Casimir bounds for Fe₁₅ as a ring of 5 diamonds

All 15 sites are Fe³⁺ (s = 5/2). H = Σ J Sᵢ·Sⱼ over 25 bonds (model values, cm⁻¹):
J = 40 on 1–2, 1–3, 1–14, 1–15, 2–4, 3–4, 4–5, 4–6, 5–7, 6–7, 7–8, 7–9, 8–10, 9–10, 10–11, 10–12, 11–13, 12–13, 13–14, 13–15
J = 10 on 2–3, 5–6, 8–9, 11–12, 14–15
Bound E₀, the lowest of its 4.7×10¹¹ energies, by splitting H into solvable pieces.

Bounds, including those in the coupled state's steps, are rounded outwards (lower ones down, upper ones up). Gaps, the slack and its shares come from the printed numbers.

If H is a sum of pieces, E₀ is at least the sum of their lowest eigenvalues. S(A) sums the spins on the sites A, so S(A)² = Σ s(s+1) + 2Σ Sᵢ·Sⱼ. Two such spins of sizes a and b, coupled to c (written a ⊗ b → c), have S(A)·S(B) = [c(c+1) − a(a+1) − b(b+1)]/2. Images are under the 320 symmetries generated by (14 15), (5 6), (11 12), (8 9), (2 3), (2 14)(3 15)(4 13)(5 11)(6 12)(7 10) and (1 4)(5 14)(6 15)(7 13)(8 11)(9 12).

Minimizing each bond, E₀ ≥ −20×40×(5/2)×(5/2 + 1) − 5×10×(5/2)×(5/2 + 1) = −7437.5. That would need S₁·S(2,3,14,15) = −4×8.75 = −35, below its minimum −27.5.

A star is a site with some of its neighbours. A linear program shares the couplings among stars:
  35 S₁·S(2,3,14,15) ≥ −35×(5/2)×(10 + 1) = −962.5 [5 images]
  5 S₂·S(1,3,4) ≥ −5×(5/2)×(15/2 + 1) = −106.25 [10 images]
Pairs in several pieces get their full J: 35 + 5 = 40 on 1–2; 2×5 = 10 on 2–3 (and pairs equivalent by symmetry). So E₀ ≥ −5×962.5 − 10×106.25 = −5875. No weights do better: ⟨Sᵢ·Sⱼ⟩ = −6.875 on 1–2; −7.5 on 2–3 (and images) obeys all such inequalities at this energy. But it makes S(1,2,3)² = 26.25 + 2×(−2×6.875 − 7.5) = −16.25, below its minimum 0.75.

Adding triangles:
  35 S₁·S(2,3,14,15) ≥ −35×(5/2)×(10 + 1) = −962.5 [5 images]
  2.5 S(1,2,3)² ≥ 2.5×(1/2)×(3/2) = 1.875 [10 images]
Pairs in several pieces get their full J: 35 + 5 = 40 on 1–2; 2×5 = 10 on 2–3 (and pairs equivalent by symmetry). Subtract the squares' s(s+1) terms, 75×8.75 = 656.25. So E₀ ≥ −5×962.5 + 10×1.875 − 656.25 = −5450. Bicliques such as S(1,4)·S(2,3) gain nothing.

S(A)², S(B)² and S(A)·S(B) commute, so mixed pieces are solvable too, bonded or not:
  40 S₁·S(2,3,14,15) + 2.5 S(2,3,14,15)² is least at 5/2 ⊗ 10 → 15/2: 40×(−27.5) + 2.5×110 = −825 [5 images]
  −5 S₂·S₅ ≥ −5×(5/2)×(5/2) = −31.25 [20 images]
Pairs in several pieces get their full J: 2×5 = 10 on 2–3; 5 − 5 = 0 on 2–5 (and pairs equivalent by symmetry). Subtract the squares' s(s+1) terms, 50×8.75 = 437.5. So E₀ ≥ −5×825 − 20×31.25 − 437.5 = −5187.5.

Any state's mean energy bounds E₀ from above. A collinear state with 2, 3, 5, 6, 8, 9, 11, 12, 14, 15 down frustrates 2–3, 5–6, 8–9, 11–12, 14–15 and gives −20×250 + 5×62.5 = −4687.5. In a coupled state Sᵢ acts as gᵢS(A) (projection theorem), with g = 1 at first. Joining A to B adds the energy K times the product S(A)·S(B), where K = Σ J gᵢgⱼ over the bonds between them:
  Align S(1,7) to 5: g = 1/2.
  Align S(2,3,5,6) to 10: g = 1/4, inner bonds 2×10×6.25 = 125.
  Align S(8,9,11,12) to 10: g = 1/4, inner bonds 2×10×6.25 = 125.
  Align S(14,15) to 5: g = 1/2, inner bonds 10×6.25 = 62.5.
  S(8,9,11,12) with S₁₀, 10 ⊗ 5/2 → 15/2: product (63.75 − 110 − 8.75)/2 = −27.5, K = 4×40×(1/4) = 40, energy −1100; g scales by (110 − 27.5)/63.75 = 22/17 and −5/17.
  S(2,3,5,6) with S₄, 10 ⊗ 5/2 → 15/2: product (63.75 − 110 − 8.75)/2 = −27.5, K = 4×40×(1/4) = 40, energy −1100; g scales by (110 − 27.5)/63.75 = 22/17 and −5/17.
  S(8…12) with S(14,15), 15/2 ⊗ 5 → 25/2: product (168.75 − 63.75 − 30)/2 = 37.5, K = 0, energy 0; g scales by (63.75 + 37.5)/168.75 = 3/5 and 2/5.
  S(8…12,14,15) with S₁₃, 25/2 ⊗ 5/2 → 10: product (110 − 168.75 − 8.75)/2 = −33.75, K = 2×40×(33/170) + 2×40×(1/5) = 536/17, energy −18090/17; g scales by (168.75 − 33.75)/110 = 27/22 and −5/22.
  S(2…6) with S(8…15), 15/2 ⊗ 10 → 35/2: product (323.75 − 63.75 − 110)/2 = 75, K = 0, energy 0; g scales by (63.75 + 75)/323.75 = 3/7 and 4/7.
  S(1,7) with S(2…6,8…15), 5 ⊗ 35/2 → 25/2: product (168.75 − 30 − 323.75)/2 = −92.5, K = 4×40×(33/238)×(1/2) + 2×40×(54/385)×(1/2) + 2×40×(81/595)×(1/2) > 22.1482, energy < −2048.70.
So E₀ ≤ 2×125 + 62.5 − 2×1100 − 18090/17 − 2048.70 < −5000.3, with S = 25/2.

method | certified E₀ | relative gap to −5129.7
25 bonds | ≥ −7437.5 | 45%
+ 95 stars | ≥ −5875.0 | 15%
+ 10 triangles | ≥ −5450.0 | 6.2%
+ 5 bicliques | ≥ −5450.0 | 6.2%
25 pieces as above | ≥ −5187.5 | 1.1%
SDP, ⟨O†O⟩ ≥ 0 for O linear in the spins (8 moments, <0.1 s) | ≥ −6562.6 | 28%
SDP, O quadratic (184 moments, 0.3 s) | ≥ −5133.6 | 0.076%
collinear | ≤ −4687.5 | 8.6%
coupled | ≤ −5000.3 | 2.5%
matrix-product state (80 multiplets kept, S = 25/2, 11 s) | ≤ −5129.7 | 0

Uncertified ⟨Sᵢ·Sⱼ⟩, averaged over images, in the matrix-product state (coupled state in brackets): −6.80 (−6.64) on 1–2, 6.25 (6.25) on 2–3. The last split's slack, −5129.7 + 5187.5 = 57.8, divides among its pieces by how far their means in that state (from unrounded correlations) exceed their minima:
piece | mean | minimum | share with images
40 S₁·S(2,3,14,15) + 2.5 S(2,3,14,15)² | −817.83 | −825 | 62%
−5 S₂·S₅ | −30.16 | −31.25 | 38%